Effective mass along ∇x from the ground state's density, in a face-centred cubic lattice with space group F432

In the infinite continuum, H = −∇² + (∇²√ρ)/√ρ has ground state √ρ, where

ρ = 1 + 0.4 C₁ + 0.15 C₂ + 0.15 C₃
C₁ = cos x cos y cos z
C₂ = cos 2x + cos 2y + cos 2z
C₃ = sin 5x sin 3y sin z − sin 5x sin y sin 3z + cyclic

For small k along ∇x the lowest band is φ|k|². Bound φ = m/m*, which is also a mean-field condensate's superfluid fraction at this density. “+ cyclic” adds the two images, under x → y → z → x, of all the terms before it in its sum.

Bounds are rounded outwards (lower ones down, upper ones up). Percentages come from the printed numbers.

For periodic u, the state √ρ exp(iκ(x + u)) has energy κ²J, where J = ⟨ρ|∇(x + u)|²⟩ is a mean over the cell. The best u is exact to order κ², so φ = min J. Subdividing the cell proves 0.44 ≤ ρ ≤ 1.86, so φ ≥ 0.44. By Cauchy–Schwarz, any conserved current also gives a lower bound. A uniform one gives φ ≥ 1/⟨1/ρ⟩ ≥ 0.92, and straight streamlines (Leggett) the mean of each line's harmonic mean, φ ≥ 0.94. At fixed x, ρ averages to 1 + 0.15 cos 2x, so the best u(x) gives the harmonic mean of that, φ ≤ 0.989.

Any u has a residual r = ∇·ρ∇(x + u), and correcting it would lower J by exactly ⟨r (−∇·ρ∇)⁻¹ r⟩. Replacing ρ there by its extremes puts the minimum between J − R/0.44 and J − R/1.86, where R = ⟨r (−∇²)⁻¹ r⟩. These 24 waves are needed, with −∇²f = tf:

wave | t | mean square
f₁ = sin x cos y cos z | 3 | 1/8
f₂ = sin 2x | 4 | 1/2
f₃ = cos 5x sin 3y sin z − cos 5x sin y sin 3z | 35 | 1/4
f₄ = cos 3x sin 5y sin z − cos 3x sin y sin 5z | 35 | 1/4
f₅ = cos x sin 5y sin 3z − cos x sin 3y sin 5z | 35 | 1/4
f₆ = sin 2x cos 2y + sin 2x cos 2z | 8 | 1/2
f₇ = sin 3x cos y cos z | 11 | 1/8
f₈ = sin x cos 3y cos z + sin x cos y cos 3z | 11 | 1/4
f₉ = sin 2x cos 2y cos 2z | 12 | 1/8
f₁₀ = sin 4x | 16 | 1/2
f₁₁ = cos 3x sin 3y sin z − cos 3x sin y sin 3z | 19 | 1/4
f₁₂ = sin 4y sin 2z − sin 2y sin 4z | 20 | 1/2
f₁₃ = cos 2x sin 4y sin 2z − cos 2x sin 2y sin 4z | 24 | 1/4
f₁₄ = cos x sin 5y sin z − cos x sin y sin 5z | 27 | 1/4
f₁₅ = cos 4x sin 4y sin 2z − cos 4x sin 2y sin 4z | 36 | 1/4
f₁₆ = sin 6y sin 2z − sin 2y sin 6z | 40 | 1/2
f₁₇ = cos 3x sin 5y sin 3z − cos 3x sin 3y sin 5z | 43 | 1/4
f₁₈ = cos 2x sin 6y sin 2z − cos 2x sin 2y sin 6z | 44 | 1/4
f₁₉ = cos 5x sin 5y sin z − cos 5x sin y sin 5z | 51 | 1/4
f₂₀ = sin 6y sin 4z − sin 4y sin 6z | 52 | 1/2
f₂₁ = cos 6x sin 4y sin 2z − cos 6x sin 2y sin 4z | 56 | 1/4
f₂₂ = cos 4x sin 6y sin 2z − cos 4x sin 2y sin 6z | 56 | 1/4
f₂₃ = cos 2x sin 6y sin 4z − cos 2x sin 4y sin 6z | 56 | 1/4
f₂₄ = cos 7x sin 3y sin z − cos 7x sin y sin 3z | 59 | 1/4

∇x·∇C₁ = −f₁, ∇x·∇C₂ = −2 f₂ and ∇x·∇C₃ = 5 f₃ − 3 f₄ + f₅. So u = 0 has r = −0.4 f₁ − 0.3 f₂ + 0.75 f₃ − 0.45 f₄ + 0.15 f₅ and R = 0.4²×(1/8)/3 + 0.3²×(1/2)/4 + 0.75²×(1/4)/35 + 0.45²×(1/4)/35 + 0.15²×(1/4)/35 ≈ 0.02354, giving 0.946 ≤ φ ≤ 0.988. Next vary u in f₁ and f₂.

−∇·(C₁∇f₁) = (1/4) f₂ + (1/2) f₆ + (3/4) f₉
−∇·(C₂∇f₁) = (1/2) f₁ + (5/2) f₇ + (5/2) f₈
−∇·(C₃∇f₁) = −(3/4) f₁₂ + f₁₃ + (1/2) f₁₅ + (1/2) f₁₆ − (3/2) f₁₈ + (5/4) f₂₀ − (3/2) f₂₁ + (3/2) f₂₂ − (3/2) f₂₃
−∇·(C₁∇f₂) = f₁ + 3 f₇
−∇·(C₂∇f₂) = 4 f₆ + 4 f₁₀
−∇·(C₃∇f₂) = f₅ − 3 f₁₁ + f₁₄ − 3 f₁₇ + 5 f₁₉ − 7 f₂₄

With coefficients c₁ and c₂, J = 1 + 0.1 c₁ + 0.3 c₂ + 0.384375 c₁² + 0.1 c₁c₂ + 2 c₂². Near its minimum, u = −0.12 f₁ − 0.07 f₂ has J ≈ 0.9832 and
r = −0.003 f₁ − 0.008 f₂ + 0.75 f₃ − 0.45 f₄ + 0.1605 f₅ + 0.066 f₆ + 0.129 f₇ + 0.045 f₈ + 0.036 f₉ + 0.042 f₁₀ − 0.0315 f₁₁ − 0.0135 f₁₂ + 0.018 f₁₃ + 0.0105 f₁₄ + 0.009 f₁₅ + 0.009 f₁₆ − 0.0315 f₁₇ − 0.027 f₁₈ + 0.0525 f₁₉ + 0.0225 f₂₀ − 0.027 f₂₁ + 0.027 f₂₂ − 0.027 f₂₃ − 0.0735 f₂₄.
Then R ≈ 0.00632 (its largest parts being 64% from f₃, 23% from f₄ and 4.3% from f₆), so 0.968 ≤ φ ≤ 0.980. The best u has the symmetry of ∇x·∇ρ, and all such waves up to a cutoff give:

symmetrized waves in u | J ≤ | φ ≥ | φ ≤ | width/(1 − φ) | time
28 with t ≤ 35 | 0.97652 | 0.97584 | 0.97636 | 2.2% | 2 ms
66 with t ≤ 59 | 0.97631 | 0.97605 | 0.97625 | 0.84% | 2 ms
151 with t ≤ 107 | 0.976244 | 0.976117 | 0.976215 | 0.41% | 5 ms
299 with t ≤ 171 | 0.9761828 | 0.9761751 | 0.9761810 | 0.025% | 6 ms

So 1.0244001 ≤ m*/m ≤ 1.0244064. Second order in ρ − 1 gives 1 − 0.02354, which is provably too high, by about 1.2% of 1 − φ.

Changing the modulation gives:

ρ | second order | certified φ
1 + 0.2 C₁ + 0.075 C₂ + 0.075 C₃ | 0.9941 | [0.9941, 0.9942]
1 − 0.2 C₁ − 0.075 C₂ − 0.075 C₃ | 0.9941 | [0.9939, 0.9940]
1 + 0.15 C₂ + 0.15 C₃ | 0.9831 | [0.9821, 0.9822]
1 + 0.4 C₁ + 0.15 C₃ | 0.9877 | [0.9874, 0.9875]
1 + 0.4 C₁ + 0.15 C₂ | 0.9821 | [0.9826, 0.9827]